The lowest band of a two-dimensional electron in a stepped magnetic field

H = −∂²/∂x² + (−i∂/∂y − A(x))² acts in the continuum plane. The field B = A′ is 2 for x < 0, 0 for 0 < x < 1.5 and 1 for x > 1.5, and A(0) = 0. Enclose E, the bottom of the spectrum.

Bounds are rounded outwards (lower ones down, upper ones up), and the least values of G and the parabolas' minima are rounded down. Gaps come from the printed numbers.

Here A = 2x, 0 and x − 1.5 in turn. For ψ = e^(iky)f(x), the potential for f is (A − k)², with lowest level E(k). The commutator of the two velocities gives H ≥ B ≥ 0. Keeping some kinetic energy, H ≥ −0.51∂²/∂x² + 0.7B, a potential with steps 1.4, 0 and 0.7 whose spectrum starts above 0.502.

From above, take f = 21 + 8x − 4x² on −1.5 < x < 3.5, and 0 elsewhere.
x | ∫f² | ∫f′² | ∫Af² | ∫A²f²
−1.5 to 0 | 1359/5 | 312 | −4563/20 | 10287/35
0 to 1.5 | 4329/5 | 24 | 0 | 0
1.5 to 3.5 | 7936/15 | 992/3 | 4672/15 | 28928/105
The best k is ⟨A⟩ ≈ 0.0500, with energy 0.4000 + 0.3417 − 0.0025, so E ≤ 0.740.

At k = 0.1, for any continuous F, expanding ∫(f′ + Ff)² ≥ 0 bounds E(k) by the least of G = F′ − F² + (A − 0.1)².
x | F | G | least
below −0.5 | −0.7 + 1.6x | 1.12 + 1.84x + 1.44x² | 0.532
−0.5 to −0.25 | −0.72 + 1.56x | 1.0516 + 1.8464x + 1.5664x² | 0.520
−0.25 to 0 | −0.76 + 1.4x | 0.8324 + 1.728x + 2.04x² | 0.527
0 to 0.25 | −0.76 + 1.08x | 0.5124 + 1.6416x − 1.1664x² | 0.512
0.25 to 0.5 | −0.68 + 0.76x | 0.3076 + 1.0336x − 0.5776x² | 0.529
0.5 to 0.75 | −0.6 + 0.6x | 0.25 + 0.72x − 0.36x² | 0.520
0.75 to 1 | −0.54 + 0.52x | 0.2384 + 0.5616x − 0.2704x² | 0.507
1 to 1.25 | −0.54 + 0.52x | 0.2384 + 0.5616x − 0.2704x² | 0.517
1.25 to 1.5 | −0.59 + 0.56x | 0.2219 + 0.6608x − 0.3136x² | 0.507
1.5 to 1.75 | −0.77 + 0.68x | 2.6471 − 2.1528x + 0.5376x² | 0.526
1.75 to 2 | −0.84 + 0.72x | 2.5744 − 1.9904x + 0.4816x² | 0.520
2 to 2.25 | −0.84 + 0.72x | 2.5744 − 1.9904x + 0.4816x² | 0.517
2.25 to 2.5 | −0.84 + 0.72x | 2.5744 − 1.9904x + 0.4816x² | 0.534
above 2.5 | −1.29 + 0.9x | 1.7959 − 0.878x + 0.19x² | 0.788
So E(0.1) ≥ 0.507, against an uncertified estimate of 0.581.

Outside −4 ≤ k ≤ 4, |A − k| ≥ 4 for 0 ≤ x ≤ 1.5. Any zero of A − k then has 2.5 magnetic lengths of uniform field on each side. Cut out with Neumann ends, that oscillator starts above 0.98|B|, and the potential is higher everywhere else, so E(k) ≥ 0.98. In between, E(k) − k² is a minimum of functions linear in k, so it's concave and lies above its chords. Fine step potentials bound E(k) at each node:
k | E(k) ≥ | parabola below E back to the last node (rounded) | its minimum
−4 | 1.999 | – | –
−2 | 1.927 | k² + 5.9640k + 9.8550 | 0.962 at −2.98
−0.7 | 0.992 | k² + 1.9808k + 1.8885 | 0.907 at −0.99
0 | 0.588 | k² + 0.1229k + 0.5880 | 0.584 at −0.06
0.13 | 0.581 | k² − 0.1838k + 0.5880 | 0.579 at 0.09
0.3 | 0.601 | k² − 0.3124k + 0.6047 | 0.580 at 0.16
0.9 | 0.831 | k² − 0.8167k + 0.7560 | 0.589 at 0.41
2 | 0.996 | k² − 2.7500k + 2.4960 | 0.605 at 1.38
3 | 0.999 | k² − 4.9970k + 6.9900 | 0.747 at 2.50
4 | 0.999 | k² − 7.0000k + 12.9990 | 0.749 at 3.50
The weakest stretch, 0 to 0.13, gives E ≥ 0.579.

Finite elements at k = 0.111 give E ≤ 0.581019. Adding nodes where the bound is weakest, with each E(k) bounded to five places:
nodes | weakest k | lower | gap/max abs(B) | seconds
2 | 0.06 | −15 | 7.8 | 1
4 | −1.82 | −2.8 | 1.7 | 2
7 | −0.67 | 0.14 | 0.22 | 2
11 | 0.15 | 0.58057 | 2.2e-4 | 4
13 | 0.11 | 0.580959 | 3.0e-5 | 4
With 13 nodes, the parabolas stay above the unrounded upper bound outside [0.09, 0.13], so any minimizing k lies there.

At k = 0.111, ⟨x⟩ ≈ 1.10, ⟨(A − k)²⟩ ≈ 0.191 and E″ ≈ 1.2, and the regions hold 0.0893, 0.5958 and 0.3149 of the state (uncertified). The band dips at least 0.418 below the bulk Landau level 1.